Two-electron density-matrix bounds for the H₉⁻ ring at 1.00 Å, (10e, 9o)

The 9 protons lie in order on a regular polygon with the side 1.00 Å. H is the Coulomb Hamiltonian of 10 electrons in all 9 orbitals of STO-6G, taken as natural orbitals of the lowest ¹A₁. This finite model is defined by its integrals in double precision, and its lower bounds say nothing about the continuum.

Orbitals (C2v labels; main atomic weights):
1 (a₁): σ
2 (b₂): σ; H3/H8 1s 43%, H4/H7 1s 33%
3 (a₁): σ; H5/H6 1s 39%, H2/H9 1s 26%, H1 1s 22%
4 (a₁): mixed; H3/H8 1s 39%, H5/H6 1s 26%, H1 1s 22%
5 (b₂): mixed; H2/H9 1s 43%, H4/H7 1s 33%
6 (a₁): σ*; H1/H4/H7 1s 66%, H2/H3/H5/H6/H8/H9 1s 34%
7 (b₂): σ*
8 (a₁): σ*; H2/H9 1s 39%, H3/H8 1s 26%, H1 1s 22%
9 (b₂): σ*; H5/H6 1s 43%, H4/H7 1s 33%

The determinant Φ with occupations |222220000⟩ lies at −4.5811 hartree. E is H's lowest singlet eigenvalue, in millihartree (mEh) from there, and −E will be called the correlation energy. How closely does each positivity condition bound E, and what does it forbid?

Energy bounds are rounded outwards (lower ones down, upper ones up). The gaps and percentages that follow come from the printed numbers, and are rounded down where marked ≥.

⟨H⟩ is linear in the one- and two-electron density matrices (the moments), so its minimum under conditions that every state obeys is a lower bound, here certified in interval arithmetic. The minimizing moments are called the optimum. With annihilators a, occupations n = a†a and their total N, ⟨B†B⟩ ≥ 0 for any linear combination B of monomials aa (D), a†a† (Q) or a†a (G). For aaa (T1) or a†aa (T2), the three-electron terms cancel in ⟨B†B + BB†⟩ ≥ 0. The moments are spin-invariant, and obey the sum rules ⟨X(N − 10)⟩ = ⟨XS_z⟩ = 0 for X = 1 or a†a. So the 10 electrons form 15 singlet and 30 triplet pairs, and the 8 holes 10 and 18. The 906 distinct moments fill blocks of these sizes.
operators | A₁ | B₂
D, Q, spin 0 | 25 | 20
D, Q, spin 1 | 16 | 20
G, spin 0 | 41 | 40
G, spin 1 | 41 | 40
T1, spin 1/2 | 120 | 120
T1, spin 3/2 | 40 | 44
T2, spin 1/2 | 365 | 364
T2, spin 3/2 | 160 | 164

H couples Φ by V = 177 mEh to a function with occupations |222111100⟩ that lies Δ = 1186 above it, so those two alone reach about Δ/2 − √(V² + Δ²/4) = −26. Full CI (2,676 ¹A₁ functions) gives a state Ψ with the leading weights |222220000⟩ 0.922, |222111100⟩ 0.018, |222202000⟩ 0.0049, |222022000⟩ 0.0049, |222020200⟩ 0.0049, |222200200⟩ 0.0049 and occupations 1.988, 1.981, 1.981, 1.945, 1.945, 0.062, 0.062, 0.018, 0.018. Ψ proves E ≤ −117.205 and is numerically exact, so a lower bound's gap to that is its own slack. Among cheaper upper bounds, CISD (121 functions) gives −110.9, CISDT (541 functions) gives −112.6 and CISDTQ (1,395 functions) gives −117.133.

In the ladder, Pauli caps each spin orbital at one electron. An eigenvalue is the least value of a condition's mean square over B with coefficients of norm 1, and the last column has those below −10⁻⁵ of the next two conditions, at each optimum.
conditions | E ≥ | gap | gap over −E | seconds | eigenvalues
D | −6129 | 6011.795 | 5129% | 0.3 | Q −2.5, G −10
D+Pauli | −5142 | 5024.795 | 4287% | 0.3 | Q −1.0, G −6.9
DQ | −578 | 460.795 | 393% | 0.3 | G −1.9, T1 −0.40
DG | −163.6 | 46.395 | 40% | 0.5 | Q −0.024, T1 −0.021
DQG | −144.5 | 27.295 | 23% | 0.6 | T1 −0.0066, T2 −0.012
DQG+T1 | −128.09 | 10.885 | 9.3% | 1.2 | T2 −0.0040
DQG+T2 | −118.555 | 1.350 | 1.2% | 10 | T1 −0.00002
DQG+T1+T2 | −118.553 | 1.348 | 1.2% | 11 | –

D alone lets orbital 1 [σ] hold 4.20 electrons, and Pauli closes 16% of the D gap.

The D+Pauli optimum violates Q, for example on orbitals 1 [σ] and 4 [mixed]. For B = a†₁↑a†₄↑, B†B = (1−n₁↑)(1−n₄↑) = 1 − n₁↑ − n₄↑ + n₁↑n₄↑ has the rounded mean 0.000 in Ψ, but −0.825 in that optimum. In all, Q closes 91% of the D+Pauli gap. Imposing this inequality alone gives E ≥ −5070, or 1.6% of the gain from Q. All of Q on these 2 orbitals gives E ≥ −5048, or 2.1% of that gain.

The DQ optimum violates G, for example on orbitals 4, 5 [mixed] and 6, 7 [σ*]. Take B₁ = a†₄↑a₆↑ and B₂ = a†₅↑a₇↑.
rounded mean of | Ψ | DQ
B₁†B₁ = (1−n₄↑)n₆↑ = n₆↑ − n₄↑n₆↑ | 0.015 | −0.109
B₂†B₂ = (1−n₅↑)n₇↑ = n₇↑ − n₅↑n₇↑ | 0.015 | −0.109
B₁†B₂ = a†₆↑a₄↑a†₅↑a₇↑ = −a†₅↑a†₆↑a₇↑a₄↑ | −0.004 | 0.384
The last column's −0.109 for B₁ is already impossible, and the cross term makes it worse. For B = B₁ − B₂, ⟨B†B⟩ = −0.109 − 0.109 − 2×0.384 = −0.986, against 0.038 in Ψ. In all, G closes 94% of the DQ gap. Imposing this 2×2 block alone gains next to nothing. All of G on these 4 orbitals gives E ≥ −575, or 0.7% of the gain from G.

The DG optimum violates Q, for example on orbitals 4, 5 [mixed] and 6, 7 [σ*]. Take B₁ = a†₇↑a†₇↓, B₂ = a†₆↑a†₆↓, B₃ = a†₅↑a†₅↓ and B₄ = a†₄↑a†₄↓.
rounded mean of | Ψ | DG
B₁†B₁ = (1−n₇↑)(1−n₇↓) = 1 − n₇↑ − n₇↓ + n₇↑n₇↓ | 0.952 | 0.949
B₂†B₂ = (1−n₆↑)(1−n₆↓) = 1 − n₆↑ − n₆↓ + n₆↑n₆↓ | 0.952 | 0.949
B₃†B₃ = (1−n₅↑)(1−n₅↓) = 1 − n₅↑ − n₅↓ + n₅↑n₅↓ | 0.012 | 0.022
B₄†B₄ = (1−n₄↑)(1−n₄↓) = 1 − n₄↑ − n₄↓ + n₄↑n₄↓ | 0.012 | 0.022
B₁†B₂ = a₇↓a₇↑a†₆↑a†₆↓ = a†₆↑a†₆↓a₇↓a₇↑ | 0.010 | 0.017
B₁†B₃ = a₇↓a₇↑a†₅↑a†₅↓ = a†₅↑a†₅↓a₇↓a₇↑ | −0.070 | −0.090
B₁†B₄ = a₇↓a₇↑a†₄↑a†₄↓ = a†₄↑a†₄↓a₇↓a₇↑ | −0.070 | −0.090
B₂†B₃ = a₆↓a₆↑a†₅↑a†₅↓ = a†₅↑a†₅↓a₆↓a₆↑ | −0.070 | −0.090
B₂†B₄ = a₆↓a₆↑a†₄↑a†₄↓ = a†₄↑a†₄↓a₆↓a₆↑ | −0.070 | −0.090
B₃†B₄ = a₅↓a₅↑a†₄↑a†₄↓ = a†₄↑a†₄↓a₅↓a₅↑ | 0.011 | 0.005
For B = B₁ + B₂ + 5B₃ + 5B₄, the last column gives ⟨B†B⟩ = 0.949 + 0.949 + 25×0.022 + 25×0.022 + 2×0.017 − 10×0.090 − 10×0.090 − 10×0.090 − 10×0.090 + 50×0.005 = −0.318, against 0.274 in Ψ. In all, Q closes 41% of the DG gap. Imposing this 4×4 block alone gains next to nothing. All of Q on these 4 orbitals gains next to nothing.

The DQG optimum violates T1, for example on orbitals 2, 3 [σ], 4, 5 [mixed] and 6, 7, 8, 9 [σ*]. Take B₁ = a₉↑a₇↑a₆↑, B₂ = a₉↑a₅↑a₄↑, B₃ = a₉↑a₃↑a₂↑ and B₄ = a₈↑a₅↑a₂↑, with {B₁†, B₄} = 0 (braces are anticommutators).
rounded mean of | Ψ | DQG
{B₁†, B₁} = n₆↑n₇↑n₉↑ + (1−n₆↑)(1−n₇↑)(1−n₉↑) = 1 − n₆↑ − n₇↑ − n₉↑ + n₆↑n₇↑ + n₆↑n₉↑ + n₇↑n₉↑ | 0.9376 | 0.9404
{B₂†, B₂} = n₄↑n₅↑n₉↑ + (1−n₄↑)(1−n₅↑)(1−n₉↑) | 0.0103 | 0.0138
{B₃†, B₃} = n₂↑n₃↑n₉↑ + (1−n₂↑)(1−n₃↑)(1−n₉↑) | 0.0061 | 0.0077
{B₄†, B₄} = n₂↑n₅↑n₈↑ + (1−n₂↑)(1−n₅↑)(1−n₈↑) | 0.0050 | 0.0031
{B₁†, B₂} = [n₉↑ + (1−n₉↑)]a†₆↑a†₇↑a₅↑a₄↑ = a†₆↑a†₇↑a₅↑a₄↑ | 0.0766 | 0.1029
{B₁†, B₃} = [n₉↑ + (1−n₉↑)]a†₆↑a†₇↑a₃↑a₂↑ = a†₆↑a†₇↑a₃↑a₂↑ | 0.0179 | 0.0268
{B₂†, B₃} = [n₉↑ + (1−n₉↑)]a†₄↑a†₅↑a₃↑a₂↑ = a†₄↑a†₅↑a₃↑a₂↑ | 0.0015 | −0.0012
{B₂†, B₄} = [n₅↑ + (1−n₅↑)]a†₄↑a†₉↑a₈↑a₂↑ = a†₄↑a†₉↑a₈↑a₂↑ | 0.0007 | 0.0017
{B₃†, B₄} = [n₂↑ + (1−n₂↑)]a†₃↑a†₉↑a₈↑a₅↑ = a†₃↑a†₉↑a₈↑a₅↑ | 0.0007 | 0.0017
For B = B₁ − 7B₂ − 4B₃ + 5B₄, the last column gives ⟨B†B + BB†⟩ = 0.9404 + 49×0.0138 + 16×0.0077 + 25×0.0031 − 14×0.1029 − 8×0.0268 − 56×0.0012 − 70×0.0017 − 40×0.0017 = −0.0919, against 0.4563 in Ψ. In all, T1 closes 60% of the DQG gap. Imposing this 4×4 block alone gains next to nothing. All of T1 on these 8 orbitals gives E ≥ −140.1, or 27% of the gain from T1.

The DQG optimum violates T2, for example on orbitals 4, 5 [mixed] and 6, 7, 8, 9 [σ*]. Take B₁ = a†₉↓a₅↑a₄↑, B₂ = a†₉↓a₇↑a₆↑, B₃ = a†₉↓a₉↑a₈↑ and B₄ = a†₈↓a₈↑a₆↑, with {B₁†, B₄} = 0.
rounded mean of | Ψ | DQG
{B₁†, B₁} = n₄↑n₅↑(1−n₉↓) + (1−n₄↑)(1−n₅↑)n₉↓ = n₉↓ + n₄↑n₅↑ − n₄↑n₉↓ − n₅↑n₉↓ | 0.9460 | 0.9515
{B₂†, B₂} = n₆↑n₇↑(1−n₉↓) + (1−n₆↑)(1−n₇↑)n₉↓ | 0.0109 | 0.0188
{B₃†, B₃} = n₈↑n₉↑(1−n₉↓) + (1−n₈↑)(1−n₉↑)n₉↓ | 0.0061 | 0.0035
{B₄†, B₄} = n₆↑n₈↑(1−n₈↓) + (1−n₆↑)(1−n₈↑)n₈↓ | 0.0044 | 0.0026
{B₁†, B₂} = [(1−n₉↓) + n₉↓]a†₄↑a†₅↑a₇↑a₆↑ = a†₄↑a†₅↑a₇↑a₆↑ | 0.0766 | 0.1029
{B₁†, B₃} = [(1−n₉↓) + n₉↓]a†₄↑a†₅↑a₉↑a₈↑ = a†₄↑a†₅↑a₉↑a₈↑ | −0.0117 | −0.0239
{B₂†, B₃} = [(1−n₉↓) + n₉↓]a†₆↑a†₇↑a₉↑a₈↑ = a†₆↑a†₇↑a₉↑a₈↑ | −0.0010 | 0.0015
{B₂†, B₄} = −[n₆↑ + (1−n₆↑)]a†₇↑a†₈↓a₉↓a₈↑ = −a†₇↑a†₈↓a₉↓a₈↑ | −0.0009 | −0.0017
{B₃†, B₄} = −[n₈↑ + (1−n₈↑)]a†₈↓a†₉↑a₉↓a₆↑ = −a†₈↓a†₉↑a₉↓a₆↑ | 0.0009 | 0.0017
For B = B₁ − 6B₂ + 9B₃ − 7B₄, the last column gives ⟨B†B + BB†⟩ = 0.9515 + 36×0.0188 + 81×0.0035 + 49×0.0026 − 12×0.1029 − 18×0.0239 − 108×0.0015 − 84×0.0017 − 126×0.0017 = −0.1448, against 0.8373 in Ψ. In all, T2 closes 95% of the DQG gap. Imposing this 4×4 block alone gains next to nothing. All of T2 on these 6 orbitals gives E ≥ −142.4, or 8.1% of the gain from T2.

T2 closes 88% of the DQG+T1 gap. Its eigenvalue −0.0040 at that optimum belongs to B = 0.36 a†₂↓a₄↓a₄↑ + 0.36 a†₂↓a₅↓a₅↑ + 0.20 a†₃↑a₅↑a₄↑ − 0.17 a†₆↓a₉↓a₁↑ − 0.17 a†₇↓a₈↓a₁↑ + …

The optima's moments, here and above, are uncertified. In this selection, n with no arrow counts both spins, and S is an orbital's spin.
rounded mean of | Ψ | DQG+T1+T2 | DQG+T1 | DQG | DQ
n₁ | 1.988 | 1.988 | 1.986 | 1.980 | 1.375
n₂, n₃ | 1.981 | 1.980 | 1.978 | 1.973 | 1.375
n₄, n₅ | 1.945 | 1.943 | 1.935 | 1.934 | 1.375
n₆, n₇ | 0.062 | 0.064 | 0.075 | 0.079 | 0.937
n₈, n₉ | 0.018 | 0.019 | 0.020 | 0.024 | 0.625
a†₆↑a†₆↓a₄↓a₄↑ | −0.070 | −0.071 | −0.069 | −0.062 | −0.052
a†₇↑a†₇↓a₂↓a₂↑ | −0.028 | −0.028 | −0.032 | −0.033 | 0.047
a†₈↑a†₈↓a₄↓a₄↑ | −0.022 | −0.023 | −0.024 | −0.040 | −0.018
S₄·S₆ | −0.008 | −0.008 | −0.010 | −0.013 | 0.221
S₄·S₅ | 0.005 | 0.004 | 0.005 | 0.009 | −0.273

So −118.553 ≤ E ≤ −117.205. CISD provably holds at least 110.9/144.5 ≥ 76.7% of the correlation energy by DQG, and 110.9/118.553 ≥ 93.5% by DQG+T1+T2.